From D towards DQG, one inequality at a time: BCl⁻, (9e, 7o)

The bond length is set to 1.92 Å. H is the Coulomb Hamiltonian of 9 electrons in the 7 natural orbitals of a ²B₁ CASSCF/def2-TZVP solution, with 7 inner orbitals (5 a₁, 1 b₁, 1 b₂) kept full. This finite model is defined by its integrals in double precision, and its lower bounds say nothing about the continuum.

Orbitals (C2v labels; main atomic weights):
1 (b₁), 2 (b₂): Cl 3pπ
3 (a₁): σ; Cl 3p 77%, B 2p 13%
4 (a₁): σ on B; B 2s 78%, B 2p 17%
5 (b₁), 6 (b₂): B 2pπ
7 (a₁): σ*; B 2p 48%, Cl 3p 19%, non-valence 20%

The determinant Φ with occupations |2222100⟩ and unpaired spins up lies at −484.1217 hartree. E is H's lowest doublet eigenvalue, in millihartree (mEh) from there, and −E will be called the correlation energy. Starting from the D lower bound, how much does each short violated inequality of type Q or G buy?

Energy bounds are rounded outwards (lower ones down, upper ones up). The gaps and percentages that follow come from the printed numbers.

⟨H⟩ is linear in the one- and two-electron density matrices (the moments), so its minimum under conditions that every state obeys is a lower bound, here certified in interval arithmetic. The minimizing moments are called the optimum. With annihilators a, occupations n = a†a and their total N, ⟨B†B⟩ ≥ 0 for any linear combination B of monomials aa (D), a†a† (Q) or a†a (G). With S_z = S = 1/2, the sum rules are ⟨X(N↑ − 5)⟩ = ⟨X(N↓ − 4)⟩ = ⟨XS₊⟩ = 0 for X = 1 or a†a.

Full CI (124 ²B₁ functions) gives a state Ψ with the leading weights |2222100⟩ 0.949, |2220120⟩ 0.035, |2202102⟩ 0.0065, |2112111⟩ 0.0026, |1212201⟩ 0.0015, |2220102⟩ 0.00080 and occupations 1.997, 1.995, 1.980, 1.925, 1.002, 0.077, 0.024. Ψ proves E ≤ −36.17 and is numerically exact, so a lower bound's gap to that is its own slack. D gives E ≥ −3551.3, a gap of 9718% of the correlation energy, and DQG gives E ≥ −38.52 (6.5%, in 0.2 s). Each step below finds a few monomials that expose a violation in the last optimum, imposes the condition on all their combinations (a small block of its matrix), and minimizes again. Progress is given as a share of the way from D to DQG. Moments are uncertified, and those of the D optimum include the occupations 0.050, 0.086, 3.558, 4.364, 0.049, 0.086, 0.808.

Step 1. The optimum violates G on orbitals 3 [σ] and 4 [σ on B]. For B = a†₄↑a₃↑, B†B = n₃↑(1−n₄↑) = n₃↑ − n₃↑n₄↑ has the mean 0.037 in Ψ, but −5.932 in that optimum. Then E ≥ −3345.5, up by 205.8, and 5.9% of the way.

Step 2. The optimum violates G on orbitals 1 [Cl 3pπ] and 4 [σ on B]. For B = a†₁↑a₄↓, B†B = (1−n₁↑)n₄↓ = n₄↓ − n₁↑n₄↓ has the rounded mean 0.000 in Ψ, but −6.118 in that optimum. Then E ≥ −3326.2, up by 19.3, and 6.4% of the way.

Step 3. The optimum violates G on orbitals 3 [σ] and 4 [σ on B]. For B = a†₄↑a₃↓, B†B = n₃↓(1−n₄↑) = n₃↓ − n₃↓n₄↑ has the mean 0.037 in Ψ, but −5.012 in that optimum. Then E ≥ −3223.6, up by 102.6, and 9.3% of the way.

Step 4. The optimum violates Q on orbital 4 [σ on B]. For B = a†₄↑a†₄↓, B†B = (1−n₄↑)(1−n₄↓) = 1 − n₄↑ − n₄↓ + n₄↑n₄↓ has the mean 0.036 in Ψ, but −2.255 in that optimum. Then E ≥ −2926.5, up by 297.1, and 18% of the way.

Step 5. The optimum violates G on orbitals 3 [σ] and 4 [σ on B]. For B = a†₃↑a₄↓, B†B = (1−n₃↑)n₄↓ = n₄↓ − n₃↑n₄↓ has the mean 0.009 in Ψ, but −2.511 in that optimum. Then E ≥ −2865.4, up by 61.1, and 20% of the way.

Step 6. The optimum violates G on orbitals 2 [Cl 3pπ], 3 [σ], 4 [σ on B] and 6 [B 2pπ]. Take B₁ = a†₆↑a₄↑ and B₂ = a†₂↑a₃↑.
rounded mean of | Ψ | after step 5
B₁†B₁ = n₄↑(1−n₆↑) = n₄↑ − n₄↑n₆↑ | 0.960 | 0.381
B₂†B₂ = (1−n₂↑)n₃↑ = n₃↑ − n₂↑n₃↑ | 0.002 | −0.240
B₁†B₂ = a†₄↑a₆↑a†₂↑a₃↑ = a†₂↑a†₄↑a₆↑a₃↑ | 0.001 | −2.493
The last column's −0.240 for B₂ is already impossible, and the cross term makes it worse. For B = B₁ + B₂, ⟨B†B⟩ = 0.381 − 0.240 − 2×2.493 = −4.845, against 0.964 in Ψ. Then E ≥ −2844.8, up by 20.6, and 20% of the way.

Step 7. The optimum violates G on orbitals 3 [σ] and 6 [B 2pπ]. For B = a†₆↑a₃↓, B†B = n₃↓(1−n₆↑) = n₃↓ − n₃↓n₆↑ has the mean 0.953 in Ψ, but −1.775 in that optimum. Then E ≥ −2829.5, up by 15.3, and 21% of the way.

Step 8. The optimum violates G on orbitals 2 [Cl 3pπ] and 6 [B 2pπ]. For B = a†₆↑a₂↑, B†B = n₂↑(1−n₆↑) = n₂↑ − n₂↑n₆↑ has the mean 0.961 in Ψ, but −1.432 in that optimum. Then E ≥ −2815.7, up by 13.8, and 21% of the way.

Step 9. The optimum violates G on orbitals 2 [Cl 3pπ], 3 [σ], 4 [σ on B] and 6 [B 2pπ]. Take B₁ = a†₃↑a₄↓ and B₂ = a†₂↑a₆↓.
rounded mean of | Ψ | after step 8
B₁†B₁ = (1−n₃↑)n₄↓ = n₄↓ − n₃↑n₄↓ | 0.009 | 0.000
B₂†B₂ = (1−n₂↑)n₆↓ = n₆↓ − n₂↑n₆↓ | 0.000 | −0.304
B₁†B₂ = a†₄↓a₃↑a†₂↑a₆↓ = −a†₂↑a†₄↓a₆↓a₃↑ | 0.000 | 1.393
The last column's −0.304 for B₂ is already impossible, and the cross term makes it worse. For B = B₁ − B₂, ⟨B†B⟩ = 0.000 − 0.304 − 2×1.393 = −3.090, against 0.009 in Ψ. Then E ≥ −2804.2, up by 11.5, and 21% of the way.

Step 10. The optimum violates G on orbitals 2 [Cl 3pπ], 3 [σ] and 6 [B 2pπ]. Take B₁ = a†₃↓a₂↓ and B₂ = a†₆↑a₃↑.
rounded mean of | Ψ | after step 9
B₁†B₁ = n₂↓(1−n₃↓) = n₂↓ − n₂↓n₃↓ | 0.009 | −0.079
B₂†B₂ = n₃↑(1−n₆↑) = n₃↑ − n₃↑n₆↑ | 0.953 | −0.405
B₁†B₂ = a†₂↓a₃↓a†₆↑a₃↑ = −a†₂↓a†₆↑a₃↓a₃↑ | 0.000 | −1.322
The last column's −0.405 for B₂ is already impossible, and the cross term makes it worse. For B = B₁ + B₂, ⟨B†B⟩ = −0.079 − 0.405 − 2×1.322 = −3.128, against 0.962 in Ψ. Then E ≥ −2774.5, up by 29.7, and 22% of the way.

Some later steps, taken in the same way:
step | type | the block's lowest eigenvalue | E ≥ | of the way | gap over −E
15 | G | −0.95 | −2641.9 | 26% | 7204%
20 | G | −1.2 | −2529.9 | 29% | 6894%
30 | G | −0.73 | −2431.2 | 32% | 6622%
40 | G | −0.72 | −2214.0 | 38% | 6021%

At step 10, withdrawing the block of step 1, 2, 3, 4, 5, 6, 7, 8, 9 or 10 would cost 0.9, 9.7, 41.9, 411.6, under 0.1, 5.1, 4.9, 8.6, 10.1 or 29.7 mEh. After step 40, the whole matrices still have an eigenvalue of −0.75 in Q and −4.7 in G.